Building a superpotential for the smeared Cornell potential for bottom–charm mesons, one function at a time

In the continuum in three dimensions, H = −0.4∇² + V(r), in GeV and GeV⁻¹, for a reduced mass of 1.25, with V(r) = −0.6 erf(2r)/r + 0.18r. Bound the lowest level E with ℓ = 0 and with ℓ = 1 by factorizing H. Errors are relative to the kinetic energy.

Bounds are rounded outwards (lower ones down, upper ones up). Errors come from the printed numbers, unless stated otherwise.

For ℓ = 0 and any φ(r), let A = d/dr − 1/r + φ. On reduced radial functions H = 0.4A†A + L, where L = V + 0.4(φ′ + 2φ/r − φ²), so E ≥ inf L (Barta), as A†A ≥ 0. If the solution of Au = 0 has a finite norm and energy, it gives the upper bound ⟨L⟩. Maximizing inf L is a convex problem. Of 32 candidate terms, each step adds the one that does best and can be rounded and proved in interval arithmetic, with near ties going to the shorter formula. A few of the others, picked by rank, are compared with it, using unrounded and uncertified optima. The tables give each step's bounds, L at a few radii, and the time to round and prove the lower bound. Errors are measured from the middle of the node count's interval.

1. Alone, r/√(1 + r²) leaves an error of 13%. Using r e^(−0.5r) instead would make it about the same, and using √(1 + r) instead would make it about the same. With φ = 1.19r/√(1 + r²), L = 0.18r − 0.6 erf(2r)/r + 1.428/√(1 + r²) − 0.56644r²/(1 + r²) − 0.476r²/(1 + r²)^(3/2) ≥ 0.073, tightest at r ≈ 0 and 1.9. Here u = r exp(−1.19√(1 + r²)).
2. Adding √r removes 65% of the error. That gain would be 94% as large with √(0.5 + r), 64% with r/√(0.25 + r²) and 60% with 1/r. With φ = 0.7r/√(1 + r²) + 0.308√r, L = 0.308/√r + 0.1420544r − 0.6 erf(2r)/r + 0.84/√(1 + r²) − 0.17248r^(3/2)/√(1 + r²) − 0.196r²/(1 + r²) − 0.28r²/(1 + r²)^(3/2) ≥ 0.102, tightest at r ≈ 0.48 and 2.0. Here u = r exp(−77r^(3/2)/375 − 0.7√(1 + r²)).
3. Adding r/(4 + r²) removes 76% of the error. That gain would be 77% as large with r e^(−r²), 17% with 1/(2 + r) and under 1% with 1/r. With φ = 1.2r/√(1 + r²) + 0.283√r − 1.633r/(4 + r²), L = 0.283/√r + 0.1479644r − 0.6 erf(2r)/r + 1.44/√(1 + r²) − 0.27168r^(3/2)/√(1 + r²) − 0.576r²/(1 + r²) − 1.9596/(4 + r²) + 0.3697112r^(3/2)/(4 + r²) − 0.48r²/(1 + r²)^(3/2) + 1.56768r²/((4 + r²)√(1 + r²)) + 0.2397244r²/(4 + r²)² ≥ 0.1138, tightest at r ≈ 0.66, 1.5 and 3.2.
4. Adding r e^(−r²) removes 52% of the error. That gain would be 74% as large with r e^(−0.2r). With φ = 2r/√(1 + r²) + 0.052√r − 3.2r/(4 + r²) − 0.08r e^(−r²), φ′ = 2/(1 + r²)^(3/2) + 0.026/√r + 3.2(2 + r)(r − 2)/(4 + r²)² + 0.08(2r² − 1)e^(−r²) and L ≥ 0.1157, tightest at r ≈ 0.50 and 1.5.
5. Adding r e^(−0.5r) removes 56% of the error. That gain would be 51% as large with r/√(0.25 + r²). The term √r drops out. With φ = 2.167r/√(1 + r²) − 4r/(4 + r²) − 0.109r e^(−r²) + 0.1716r e^(−0.5r), φ′ = 2.167/(1 + r²)^(3/2) + 4(2 + r)(r − 2)/(4 + r²)² + 0.109(2r² − 1)e^(−r²) + 0.0858(2 − r)e^(−0.5r) and L ≥ 0.11667, tightest at r ≈ 0.62, 1.6 and 3.3.

A validated node count gives 0.11743467 < E < 0.11743468, with a kinetic energy near 0.344.
step | lower | error | upper | error | L(0.2) | L(0.76) | L(1.4) | L(2.2) | L(4) | time
1 | 0.073 | 13% | 0.1189 | 0.43% | 0.111 | 0.163 | 0.095 | 0.081 | 0.275 | 20 ms
2 | 0.102 | 4.5% | 0.11764 | 0.060% | 0.222 | 0.121 | 0.115 | 0.104 | 0.193 | 30 ms
3 | 0.1138 | 1.1% | 0.117483 | 0.014% | 0.2641 | 0.1144 | 0.1139 | 0.1155 | 0.1175 | 50 ms
4 | 0.1157 | 0.50% | 0.1174360 | 0.00039% | 0.1330 | 0.1176 | 0.1159 | 0.1189 | 0.1171 | 70 ms
5 | 0.11667 | 0.22% | 0.1174368 | 0.00062% | 0.12307 | 0.11707 | 0.11684 | 0.11805 | 0.12149 | 0.1 s

Refitting without one term multiplies the final unrounded error by 46 (r/√(1 + r²)), 46 (r/(4 + r²)), 24 (r e^(−r²)) and 7.9 (r e^(−0.5r)). At step 5 the dual optimum (uncertified), the lowest-energy distribution that these terms can't rule out, puts probabilities 0.280, 0.621 and 0.099 at r ≈ 0.641, 1.59 and 3.33. Its ⟨r⟩ ≈ 1.50 and ⟨V⟩ ≈ −0.227 compare with the true 1.50 and −0.227.

For ℓ = 1, L = V + 0.4(φ′ + 4φ/r − φ²).

1. Alone, √r leaves an error of 3.4%. Using √(0.5 + r) instead would make it 1.1 times as large, and using r/√(0.25 + r²) instead would make it 6.1 times as large. With φ = 0.612√r, L = 1.1016/√r + 0.0301824r − 0.6 erf(2r)/r ≥ 0.521, tightest at r ≈ 0.72 and 4.2. Here u = r² exp(−0.408r^(3/2)).
2. Adding r e^(−2r) removes 82% of the error. That gain would be 92% as large with e^(−2r). With φ = 0.597√r + 0.17r e^(−2r), L = 1.0746/√r + 0.0374364r − 0.6 erf(2r)/r + 0.34e^(−2r) − 0.136r e^(−2r) − 0.081192r^(3/2) e^(−2r) − 0.01156r²e^(−4r) ≥ 0.531, tightest at r ≈ 0.95 and 2.6. Here u = r² exp(−0.398r^(3/2) + 0.0425e^(−2r) + 0.085r e^(−2r)).
3. Adding r/√(4 + r²) removes 63% of the error. That gain would be 90% as large with r/(0.25 + r²). With φ = 0.65√r + 0.152r e^(−2r) − 0.1032r/√(4 + r²), φ′ = 0.325/√r + 0.152(1 − 2r)e^(−2r) − 0.4128/(4 + r²)^(3/2) and L ≥ 0.53238, tightest at r ≈ 1.2 and 3.5.

A validated node count gives 0.5331846 < E < 0.5331847, with a kinetic energy near 0.363.
step | lower | error | upper | error | L(0.7) | L(1.6) | L(2.4) | L(3.5) | L(5) | time
1 | 0.521 | 3.4% | 0.53330 | 0.032% | 0.522 | 0.544 | 0.534 | 0.523 | 0.524 | 10 ms
2 | 0.531 | 0.60% | 0.533213 | 0.0078% | 0.5427 | 0.5327 | 0.5311 | 0.5334 | 0.5477 | 40 ms
3 | 0.53238 | 0.22% | 0.533200 | 0.0042% | 0.5520 | 0.53243 | 0.53258 | 0.53239 | 0.53421 | 80 ms

At step 3 the dual optimum (uncertified), the lowest-energy distribution that these terms can't rule out, puts probabilities 0.164, 0.272 and 0.564 at r ≈ 1.18, 1.69 and 3.28. Its ⟨r⟩ ≈ 2.50 and ⟨V⟩ ≈ 0.168 compare with the true 2.50 and 0.171.

These factorizations alone put the excitation energy between 0.4149 and 0.4166.